The hyperfine ground state of a manganese ion with 13 nuclei

A spin 2, S₁, has H = Σ A S₁·I (model values, MHz) with 1 × ⁵⁵Mn (I = 5/2, A = 40), 2 × ¹⁹F (I = 1/2, A = 5), 6 × ³⁵Cl (I = 3/2, A = 4), 2 × ¹H (I = 1/2, A = 2) and 2 × ¹H (I = 1/2, A = −8). Bound the lowest energy E₀.

Bounds are rounded outwards (lower ones down, upper ones up), term by term in the sums for δ. Errors come from the printed bounds.

E₀ is at least the sum of the minima of H's parts, and for spins a ≤ b a dot product lies between −a(b+1) and ab. Nucleus by nucleus, E₀ ≥ −40×2×(5/2 + 1) − 2×5×(1/2)×(2 + 1) − 6×4×(3/2)×(2 + 1) − 2×2×(1/2)×(2 + 1) − 2×8×2×(1/2) = −425.

Call the groups' total spins S₂ to S₆. A star of bonds has no sign problem, so by Perron–Frobenius the ground state has each at its largest size, K = 5/2 for S₂, 2×1/2 = 1 for S₃, 6×3/2 = 9 for S₄, 2×1/2 = 1 for S₅ and 2×1/2 = 1 for S₆. Lieb–Mattis gives its total spin, S = |5/2 + 1 + 9 + 1 − 1 − 2| = 21/2. The collinear state gives E₀ ≤ −2×(40×5/2 + 5×1 + 4×9 + 2×1 + 8×1) = −302, and group by group E₀ ≥ −40×2×(5/2 + 1) − 5×1×(2 + 1) − 4×2×(9 + 1) − 2×1×(2 + 1) − 8×2×1 = −397.

Slice the couplings into nested layers, each with one coupling to a sum of spins S(…):
  35 S₁·S₂ ≥ −35×2×(5/2 + 1) = −245
  S₁·S(2,3) ≥ −1×2×(7/2 + 1) = −9
  2 S₁·S(2,3,4) ≥ −2×2×(25/2 + 1) = −54
  2 S₁·S(2,3,4,5) ≥ −2×2×(27/2 + 1) = −58
  −8 S₁·S₆ ≥ −8×2×1 = −16
So E₀ ≥ −382.

The negative couplings give at least −16, and the positive ones can be treated better. Split S₁ into 4 spins 1/2, and minimize each alone. For spin 1/2 and A > 0 the ground state has every group up and the central spin down, mixed with single flip-flops. Its energy is −ΣAK/2 − δ, where the secular equation reads δ = Σ A²K/(2ΣAK + 2δ − A). Here 2ΣAK = 286 and A²K = 40²×5/2 = 4000, 5²×1 = 25, 4²×9 = 144, 2²×1 = 4. The right side falls with δ, so upper and lower bounds alternate, starting from half the largest A:
  δ ≤ 20 gives δ ≥ 4000/286 + 25/321 + 144/322 + 4/324 ≥ 13.98 + 0.07 + 0.44 + 0.01 = 14.5
  δ ≥ 14.5 gives δ ≤ 4000/275 + 25/310 + 144/311 + 4/313 ≤ 14.55 + 0.09 + 0.47 + 0.02 = 15.13
  δ ≤ 15.13 gives δ ≥ 4000/276.26 + 25/311.26 + 144/312.26 + 4/314.26 ≥ 14.479 + 0.08 + 0.461 + 0.012 = 15.032
  δ ≥ 15.032 gives δ ≤ 4000/276.064 + 25/311.064 + 144/312.064 + 4/314.064 ≤ 14.49 + 0.081 + 0.462 + 0.013 = 15.046
So E₀ ≥ −16 − 4×(286/4 + 15.046) = −362.184.

From above, couple spins of sizes a and b to c (a ⊗ b → c), step by step. In a coupled state Sᵢ acts as gᵢS(X) (projection theorem), with g = 1 at first. Joining X to Y adds the energy G times the product S(X)·S(Y), where G = Σ A gᵢgⱼ over the bonds between them:
  Align S(1,5,6) to 4: g = 1/4 for spin 1 and 1/2 for spin 2, inner bonds 2×2 − 8×2 = −12.
  Align S(3,4) to 10: g = 1/10 for spin 1 and 9/10 for spin 9.
  S(1,5,6) with S₂, 4 ⊗ 5/2 → 3/2: product (3.75 − 20 − 8.75)/2 = −12.5, G = 40×(1/2) = 20, energy −250; g scales by (20 − 12.5)/3.75 = 2 and −1.
  S(1,2,5,6) with S(3,4), 3/2 ⊗ 10 → 17/2: product (80.75 − 3.75 − 110)/2 = −16.5, G = 5×(1/10) + 4×(9/10) = 4.1, energy −67.65.
So E₀ ≤ −12 − 250 − 67.65 = −329.65, with S = 17/2.

Diagonalizing 290 states certifies −353.61 ≤ E₀ ≤ −353.60 MHz. Measured from the upper end, and relative to the 51.6 that it gains below the collinear state, the errors are 138% for nuclei, 84% for groups, 55% for layers, 17% for δ and 46% for the coupled state. At total Sᶻ = 21/2, ⟨Sᶻ⟩ ≈ −1.579 for S₁, 2.086 for S₂, 0.987 for S₃, 8.912 for S₄, 0.997 for S₅ and −0.902 for S₆, which add up to it apart from rounding.